The mixture A₄B₂C in a one-dimensional trap, with contact forces

Four bosons A of mass 4, two bosons B of mass 3 and one particle C of mass 2 move in ℝ, each with p²/2m + ½mx² (ħ = ω = 1). A pair at distance r has V = −0.1δ(r) for AA, V = 0.2δ(r) for AB, V = 0.4δ(r) for AC, V = 0.2δ(r) for BB and V = 0.1δ(r) for BC. E is the ground-state energy.

Bounds, including those on the pairs' levels, are rounded outwards (lower ones down, upper ones up). The gap and percentages come from the printed numbers.

The total mass is 16 + 6 + 2 = 24. Post's identity makes H − 1/2 a sum of pair terms ½wp² + ½kr² + V, with k = mm′/24 and w = (m + m′)²/(24mm′). For gδ(r) the lowest level is η√(wk), where 2Γ(¾ − η/2)/Γ(¼ − η/2) = −γ and γ = g/(w³k)^¼.
pair | number | k | w | √(wk) | γ | η | level ≥
AA | 6 | 2/3 | 1/6 | 0.3333 | −0.42426 | 0.2166 | 0.0721
AB | 8 | 1/2 | 49/288 | 0.2917 | 0.8978 | 0.8648 | 0.2522
AC | 4 | 1/3 | 3/16 | 0.2500 | 1.848 | 1.0621 | 0.2655
BB | 1 | 3/8 | 1/6 | 0.2500 | 0.9798 | 0.8874 | 0.2218
BC | 2 | 1/4 | 25/144 | 0.2083 | 0.5258 | 0.7433 | 0.1548
So E ≥ 0.5 + 6 × 0.0721 + 8 × 0.2522 + 4 × 0.2655 + 0.2218 + 2 × 0.1548 = 4.5436.

The internal kinetic energy of A₄ and B₂ can be reshared, since any normalized mix of pᵢ − P/N, pⱼ − P′/N′ and two species' relative momentum is conjugate to r, with P and P′ their total momenta. A share s from N bosons of total mass M gives like pairs w = 4s/M, and n unlike pairs √w = Σ√(s(N − 1)²/Mn) + √((M + M′)²/24MM′n). A gives 0.764 (was 2/3) to AA, 0.151 (was 1/4) to AB and 0.085 (was 1/12) to AC; B gives 0.68 (was 2/3) to AB, 0.251 (was 1/4) to BB and 0.069 (was 1/12) to BC (60 ms to optimize).
pair | w, rounded down | √(wk) | γ | η | level ≥
AA | 0.764 × 1/4 ≥ 0.19100 | 0.35684 | −0.38304 | 0.24831 | 0.0886
AB | [√(0.151 × 9/128) + √(0.68 × 1/48) + √(121/4608)]² ≥ 0.14753 | 0.2716 | 0.9991 | 0.8925 | 0.2424
AC | [√(0.085 × 9/64) + √(27/256)]² ≥ 0.18843 | 0.25062 | 1.8407 | 1.06104 | 0.2659
BB | 0.251 × 2/3 ≥ 0.16733 | 0.2505 | 0.9769 | 0.8866 | 0.2220
BC | [√(0.069 × 1/12) + √(1/9)]² ≥ 0.16741 | 0.2046 | 0.5404 | 0.7487 | 0.1531
Now E ≥ 0.5 + 6 × 0.0886 + 8 × 0.2424 + 4 × 0.2659 + 0.2220 + 2 × 0.1531 = 4.5626.

From above take exp(−½Σar²), with a = 0.87 for AA, 0.31 for AB, 0.12 for AC, 0.25 for BB and 0.23 for BC. A pair has ⟨r²⟩ = (1/2)R and ⟨δ⟩ = 1/√(πR), where R is its resistance in a network of conductances a. Modes within A have stiffness 4 × 0.87 + 2 × 0.31 + 1 × 0.12 = 4.22 and within B have stiffness 4 × 0.31 + 2 × 0.25 + 1 × 0.23 = 1.97. Energies are rounded up.
pair | R | (1/4)a(1/m + 1/m′) | (1/4)kR | ⟨V⟩ | all such pairs
AA | 2/4.22 ≈ 0.4739 | 0.1088 | 0.0790 | −0.0819 | 0.6354
AB | (3/4)/4.22 + (1/2)/1.97 + 1/2.715 ≈ 0.7999 | 0.0453 | 0.1000 | 0.1262 | 2.1720
AC | (3/4)/4.22 + 1/0.8680 ≈ 1.3298 | 0.0225 | 0.1109 | 0.1958 | 1.3168
BB | 2/1.97 ≈ 1.0152 | 0.0417 | 0.0952 | 0.1120 | 0.2489
BC | (1/2)/1.97 + 1/0.8622 ≈ 1.414 | 0.0480 | 0.0884 | 0.0475 | 0.3678
With the centre of mass, E ≤ 5.2409.

So 4.5626 ≤ E ≤ 5.2409. The gap 0.6783 is 27% of the trial state's Σ|⟨V⟩| = 2.49, and resharing closed 3% of Post's. Gaussians of the unrounded widths overshoot the reshared levels by totals of 0.0555 for AA, 0.2393 for AB, 0.3049 for AC, 0.0264 for BB and 0.0248 for BC, leaving 0.0274 for the trial state's extra kinetic energy and rounding. Repulsion wins, as E is above the free 3.5.

Changing only AB gives:
V for AB | A's share to AB | Post | reshared | upper
−0.2δ(r) | 0.393 | 1.998 | 2.095 | 2.867
0.1δ(r) | 0.13 | 4.190 | 4.217 | 4.718
0.4δ(r) | 0.219 | 4.985 | 4.990 | 6.179